Weighted clusters for the spin-1/2 Heisenberg model on the doubly decorated simple cubic lattice, J = (1, 1)

Spins 1/2 sit on the infinite simple cubic lattice with two extra sites in a row on every bond. Its 3D cell has seven sites (A, B1 to B6), and B2(−1,0,0) is B2 shifted by (−1,0,0) cells. Each cell's nine bonds form two symmetry classes:
class 1, J₁ = 1: A–B1, A–B2, A–B3, A–B4, A–B5, A–B6 (making six-arm stars)
class 2, J₂ = 1: B1–B2(−1,0,0), B3–B5(0,0,1), B4–B6(0,−1,0) (making dimers)
H = Σ J Sᵢ·Sⱼ counts each bond once, with ħ = 1. Bound the ground-state energy per site, e.

Bounds are rounded outwards (lower ones down, upper ones up). Gaps and percentages come from the printed numbers.

Let c₁, c₂ be the means of ⟨S·S⟩ over each class. Then e = (6/7)c₁ + (3/7)c₂. Adding angular momenta shows c₁ + c₂ ≥ −1 on a two-arm star (B1, A, B2(−1,0,0)) and 6c₁ ≥ −2 on a six-arm star (A, B1, B2, B3, B4, B5, B6). Multiplying by 3/7 and 1/14 and summing gives e ≥ −0.5715.

Any state bounds e from above. These repeat a unit along the given cell vectors, perhaps with commuting or disjoint gates on top, so that interval arithmetic can evaluate them on the infinite lattice.
optimized unit | repeated by | e ≤
14 unentangled spins | (1,1,0) (1,0,1) (0,1,1) | −0.3214
14 spins with 18 commuting gates exp(−iθSᶻSᶻ), one a bond, in local axes | (1,1,0) (1,0,1) (0,1,1) | −0.4602
one 14-site cluster | (1,1,0) (1,0,1) (0,1,1) | −0.4433
one 16-site and one 12-site cluster joined by four 4-site and two 2-site gates | (1,0,1) (1,0,−1) (0,2,0) | −0.4752

For Anderson's cluster bound, spread one cell's total couplings, 6 for c₁ and 3 for c₂, over the matching terms in a cluster, to make an operator W. Averaged over its symmetry copies, ⟨W⟩ = 7e in the ground state, so e ≥ λ/7 for its lowest eigenvalue λ. The weights can be tuned, and other terms added with weights that cancel over equivalent places, since neither changes that average. These are six of 40 clusters tried with tuned weights, each the best trade-off of bound and simplicity in its size range, except V, picked as a weaker contrast:
I, A with two of its six neighbours and two further sites: A, B1, B2, B1(1,0,0), B2(−1,0,0)
II, B1 with its two neighbours and five further sites: B1, A, B2(−1,0,0), A(−1,0,0), B3, B4, B5, B6
III, A with five of its six neighbours and five further sites: A, B1, B2(−1,0,0), B3, B4, B5, B6, B3(0,0,−1), B4(0,1,0), B5(0,0,1), B6(0,−1,0)
IV, A with its six neighbours and six further sites: A, B1, B2, B3, B4, B5, B6, B1(1,0,0), B2(−1,0,0), B3(0,0,−1), B4(0,1,0), B5(0,0,1), B6(0,−1,0)
V, a class-1 bond with its six neighbours and five further sites: A, B1, B2, B2(−1,0,0), A(−1,0,0), B1(1,0,0), A(1,0,0), B1(−1,0,0), B2(1,0,0), B3, B4, B5, B6
VI, A with its six neighbours and eight further sites: A, B1, B2, B1(1,0,0), B2(−1,0,0), B3, B4, B5, B6, A(−1,0,0), B3(0,0,−1), B4(0,1,0), B5(0,0,1), B6(0,−1,0), A(1,0,0)

The table has certified lower bounds on e, with the number of free weights in brackets. The gap is from a row's best bound to the best trial state's energy, relative to that energy's magnitude, 0.4752.
cluster | sites | bonds by class | equal weights | tuned weights | added pair terms | added four-site terms | gap | seconds
I | 5 | 2+2 | −0.6006 | none free | none free | none free | 26% | <0.1
II | 8 | 6+1 | −0.5576 | −0.5348 (2) | −0.5239 (4) | −0.5228 (7) | 10% | 0.2
III | 11 | 5+5 | −0.5154 | −0.5154 (2) | −0.5154 (7) | −0.5154 (84) | 8.5% | 0.4
IV | 13 | 6+6 | −0.5025 | none free | none free | none free | 5.7% | 0.2
V | 13 | 10+2 | −0.5982 | −0.5169 (3) | −0.5020 (9) | −0.5004 (36) | 5.3% | 4
VI | 15 | 8+6 | −0.5504 | −0.5002 (3) | −0.4984 (12) | not run | 4.9% | 4
On VI, tuned weights close 67% of the gap from −0.5504 and added pair terms 2.4%.

Number the sites of IV from 1 to 13. Equal weights put 1 for c₁ on 1–2, 1–3, 1–4, 1–5, 1–6, 1–7; 0.5 for c₂ on 2–9, 3–8, 4–12, 5–13, 6–10, 7–11. For total Sᶻ = 1/2, 3/2, 5/2, 7/2, 9/2, W's lowest levels are −3.5172, −3.1775, −2.7698, −2.3143, −1.8200, and no other sector goes below the least of them. Interval Cholesky factorization proves W ≥ −3.5172, so e ≥ −0.5025.

The best lower bound is the table's entry for VI with added pair terms, whose certificate isn't printed. So −0.4984 ≤ e ≤ −0.4752, which is 0.1538 to 0.1770 below the unentangled state's −0.3214. Quantum Monte Carlo on 1512 sites at temperature 1/40 gives an uncertified −0.4814 ± 0.0001, 73% of the way from the lower bound to the upper.
uncertified mean | optimum of cluster VI | best trial state | difference × coefficient in e
c₁ | −0.2812 | −0.2648 | 0.0141
c₂ | −0.6005 | −0.5792 | 0.0091
The last column adds up to 0.0232, which is cluster VI's gap.

Reusing cluster IV, without added terms, at other values of J₂ gives these bounds, beside its uncertified means:
J₂ | e ≥ | c₁ | c₂
0.25 | −0.3267 | −0.33 | −0.44
0.5 | −0.3791 | −0.31 | −0.53
0.75 | −0.4387 | −0.29 | −0.58
1.25 | −0.5689 | −0.27 | −0.63
1.5 | −0.6370 | −0.26 | −0.64
2 | −0.7773 | −0.24 | −0.66
Used as a trial state at another J₂, the original ground state has energy e + ((3/7)c₂)(J₂ − 1), which can't be below that row's bound. Since e ≤ −0.4752, J₂ = 2 gives c₂ ≥ (−0.7773 + 0.4752)/(3/7) ≥ −0.705 and J₂ = 0.25 gives c₂ ≤ (−0.3267 + 0.4752)/(−9/28) ≤ −0.462.